Ground-state bootstrap of coupled anharmonic modes

On the whole of ℝ², with ħ = 1, H = ½(p_x² + p_y²) + V and
  V = x² + 0.1x⁴ + 0.25y⁴ + 0.5xy + 2y.
Bound the ground energy E₀ on both sides.

Bounds, including derived ones, are rounded outwards (lower ones down, upper ones up). Widths and growth factors come from the printed numbers, and keep two significant digits.

The partial derivatives of V are
  V_x = 0.4x³ + 2x + 0.5y
  V_y = y³ + 0.5x + 2
Stationarity, ⟨[H, O]⟩ = 0, gives
  O = xp_x: ⟨p_x²⟩ = 0.4⟨x⁴⟩ + 2⟨x²⟩ + 0.5⟨xy⟩
  O = yp_y: ⟨p_y²⟩ = ⟨y⁴⟩ + 0.5⟨xy⟩ + 2⟨y⟩
  O = p_x: 0.4⟨x³⟩ + 2⟨x⟩ + 0.5⟨y⟩ = 0
  O = p_y: ⟨y³⟩ + 0.5⟨x⟩ + 2 = 0
So E₀ = ⟨ε⟩, with ε = 0.3x⁴ + 0.75y⁴ + 2x² + xy + 3y.

Every state has ⟨O†O⟩ ≥ 0, and the ground state also has ⟨O†[H, O]⟩ ≥ 0, as O cannot lower its energy. For O = ∂_x + W, with a polynomial W, these are ⟨P⟩ ≥ 0 and ⟨N⟩ ≥ 0, where
  P = xV_x + W² − W_x, N = ½V_xx − 2WV_x + 0.5|∇W|², and likewise in the other variables.

From below:
  O = ∂_x − 0.14 + 1.4x + 0.27y + 0.06x² + 0.06y²: P₁ = 0.4036x⁴ + 0.0072x²y² + 0.0036y⁴ + 0.168x³ + 0.0324x²y + 0.168xy² + 0.0324y³ + 3.9432x² + 1.256xy + 0.0561y² − 0.512x − 0.0756y − 1.3804
  O = ∂_y + 1.6 + 0.15x + 0.72y − 0.56y²: P₂ = 1.3136y⁴ − 0.168xy² − 0.8064y³ + 0.0225x² + 0.716xy − 1.2736y² + 0.48x + 5.424y + 1.84
  ε − 0.515P₁ − 0.495P₂ − 0.007V_x + 0.031V_y = 0.092146x⁴ − 0.003708x²y² + 0.097914y⁴ − 0.08932x³ − 0.016686x²y − 0.00336xy² + 0.413482y³ − 0.0418855x² − 0.00126xy + 0.6015405y² + 0.02758x + 0.350554y − 0.137894
This equals −0.219 + vᵀGv, where the positive pivots of G's Gaussian elimination show that it is a sum of squares:
  v = (y², x², y, x, 1), G = [0.097914, −0.001854, 0.206741, −0.00168, 0.0819; −0.001854, 0.092146, −0.008343, −0.04466, −0.0325; 0.206741, −0.008343, 0.4377405, −0.00063, 0.175277; −0.00168, −0.04466, −0.00063, 0.0231145, 0.01379; 0.0819, −0.0325, 0.175277, 0.01379, 0.081106], pivots ≈ 0.098, 0.092, 0.0010, 8.1×10⁻⁴, 0.0012
Hence E₀ ≥ −0.219.

From above:
  O = ∂_x + 1.6x − 0.1y: N₃ = −1.28x⁴ + 0.08x³y − 5.8x² − 1.2xy + 0.1y² + 2.285
  O = ∂_y − 0.1x + 2.2y: N₄ = 0.2xy³ − 4.4y⁴ + 0.1x² − 2.2xy + 1.5y² + 0.4x − 8.8y + 2.425
  −ε − 0.34N₃ − 0.28N₄ − 0.2V_x + 0.81V_y = 0.1352x⁴ − 0.0272x³y − 0.056xy³ + 0.482y⁴ − 0.08x³ + 0.81y³ − 0.056x² + 0.024xy − 0.454y² − 0.107x − 0.636y + 0.1641
This equals −0.28 + vᵀGv:
  v = (y², xy, x², y, x, 1), G = [0.482, −0.028, −0.018, 0.405, 0.04, −0.41; −0.028, 0.036, −0.0136, −0.04, 0.022, 0.004; −0.018, −0.0136, 0.1352, −0.022, −0.04, −0.059; 0.405, −0.04, −0.022, 0.366, 0.008, −0.318; 0.04, 0.022, −0.04, 0.008, 0.062, −0.0535; −0.41, 0.004, −0.059, −0.318, −0.0535, 0.4441], pivots ≈ 0.48, 0.034, 0.13, 0.016, 0.018, 0.013
Hence E₀ ≤ 0.28.

Give weight 1 to x and y and weight 2 to each momentum. Both conditions, for all O up to a total weight, and stationarity, for products of two such O, form a semidefinite program in the moments. Its least and greatest ⟨H⟩ bound E₀, and its duals are checked exactly. The width between the bounds is relative to the zero-point energy, E₀ − min V ≈ 1.81.

constraints | free moments | lower | upper | width | seconds
⟨V⟩ with position moments only | 14 | −1.9907 | none | — | 0.02
weight 2, without ⟨O†[H, O]⟩ ≥ 0 | 11 | −0.215 | none | — | 0.03
weight 2 (8 operators) | 17 | −0.215 | −0.01 | 0.11 | 0.04
weight 3 (16 operators) | 35 | −0.17996 | −0.1773 | 0.0015 | 0.1
weight 4 (30 operators) | 52 | −0.1789707 | −0.178943 | 1.5×10⁻⁵ | 0.4
weight 5 (50 operators) | 85 | −0.17896542 | −0.17896540 | 1.1×10⁻⁸ | 3

Trial states give E₀ ≤ −0.1730 (Hartree product) and E₀ ≤ −0.17896540 (44 oscillator states a variable). The bootstrap's upper bound passes the first at weight 3.

With constraints left out at weight 3, each bound's distance from the opposite end of the best interval, [−0.17896542, −0.17896540], grows by the factor in brackets:

restriction | lower | upper
no O above weight 2 mixes variables | −0.1800 (×1.0) | −0.1769 (×1.2)
⟨O†O⟩ only without momenta | −0.80 (×620) | −0.138 (×25)
⟨O†[H, O]⟩ ≥ 0 only to weight 2, stationarity kept | −0.215 (×36) | −0.01 (×100)
⟨O†O⟩ only to weight 2 | −0.215 (×36) | −0.097 (×49)
no O of weight 3 acts on x | −0.202 (×23) | −0.150 (×17)

The same constraints bound other means. The further columns are uncertified.

mean of | certified at weight 3 | a loose optimum at weight 2, without ⟨O†[H, O]⟩ ≥ 0 | Hartree product state
x | [0.22733, 0.22805] | 0.22 | 0.23
y | [−1.0922, −1.0905] | −1.08 | −1.09
x² | [0.37530, 0.37620] | 0.39 | 0.37
y² | [1.4497, 1.4520] | 1.43 | 1.45
xy | [−0.2733, −0.2721] | −0.27 | −0.25
x⁴ | [0.4045, 0.4111] | 0.22 | 0.40
p_x² | [0.7777, 0.7789] | 0.74 | 0.78

The covariance of x and y is in [−0.0254, −0.0230], so they are anticorrelated. The variance of y is at least 0.256, so the dipole sum rule makes its polarizability at least 4 × 0.256² ≥ 0.262. The harmonic approximation min V + ½Σω, with min V ≈ −1.9907 and ω ≈ 1.427, 2.257, gives −0.1487, which is provably too high.